The quantum defect of the 1s ns series around a charge 3 with an inner particle of mass 9 and charge −1

In atomic units and in the continuum, with a fixed centre, H = p₁²/18 + p₂²/2 − 3/r₁ − 3/r₂ + 1/r₁₂. Write its levels with L = 0 and even parity as −81/2 + εₙ, for n = 1, 2, …, and bound εₙ.

Final and intermediate bounds are rounded outwards (lower ones down, upper ones up), with their coefficients rounded in the safe direction. Gaps come from the printed bounds.

1. Projection. Let P put particle 1 in e^(−27r), at −81/2. States orthogonal to P lie above −81/8 − 9/2 = −117/8 even without repulsion. As ⟨r₁²⟩ = 1/243 ≤ 0.0642², Pr₁₂P ≤ √(r² + 0.0642²)P, with r = r₂. By Cauchy–Schwarz 1/r₁₂ ≥ P(Pr₁₂P)⁻¹P, so the εₙ lie above the s levels of V = −3/r + 1/√(r² + 0.0642²).

2. Tangents. With y = r/0.0642, the repulsion is 0.0642f(y)/r², where f = y²/√(1 + y²). Its slope y(y² + 2)/(1 + y²)^(3/2) rises until y = √2 and then stays above 1, so f lies above its tangents of slope at most 1, whose coefficients are rounded down here. Each gives a Coulomb potential with a 1/r² term, which is solved by lowering ℓ and n by some δ. The rows include the best of six tangents tried.
At y = 8/15, the line 0.836y − 0.196 gives V ≥ −2.164/r − 0.0126/r², δ = 0.5 − √(0.5² − 0.0252) ≤ 0.0259 and ε₁ ≥ −2.164²/(2·0.9741²) ≥ −2.468.
At y = 3/4, the line 0.984y − 0.288 gives V ≥ −2.016/r − 0.0185/r², δ = 0.5 − √(0.5² − 0.037) ≤ 0.0385 and ε₁ ≥ −2.016²/(2·0.9615²) ≥ −2.199.
At y² = (√5 − 1)/2, the line y − 0.301 gives V ≥ −2/r − 0.0194/r², δ = 0.5 − √(0.5² − 0.0388) ≤ 0.0405 and ε₁ ≥ −2²/(2·0.9595²) ≥ −2.173.

3. Trial states. The cloud of e^(−27r) has the potential 1/r − (27 + 1/r)e^(−54r) < 1/r. So outer orbitals of charge 2 give εₙ ≤ −2/n², by min–max. For e^(−2r) the exponential term takes off a further (2/29)³·(27 + 29) ≥ 0.018, so ε₁ ≤ −2 − 0.018 = −2.018.

Result: −2.173 ≤ ε₁ ≤ −2.018. Relative to the fully screened binding energy, 2, the gaps are 22.5% (slope 0.836), 9.05% (slope 0.984) and 7.75% (slope 1). Higher up, with the best of these lines each time:
−0.521 ≤ −2²/(2·1.9595²) ≤ ε₂ ≤ −1/2 = −0.5
−0.2284 ≤ −2²/(2·2.9595²) ≤ ε₃ ≤ −2/9 ≤ −0.2222
−0.0814 ≤ −2²/(2·4.9595²) ≤ ε₅ ≤ −2/25 = −0.08
−0.005021 ≤ −2²/(2·19.9595²) ≤ ε₂₀ ≤ −1/200 = −0.005
Every member's quantum defect lies between 0 and 0.0405.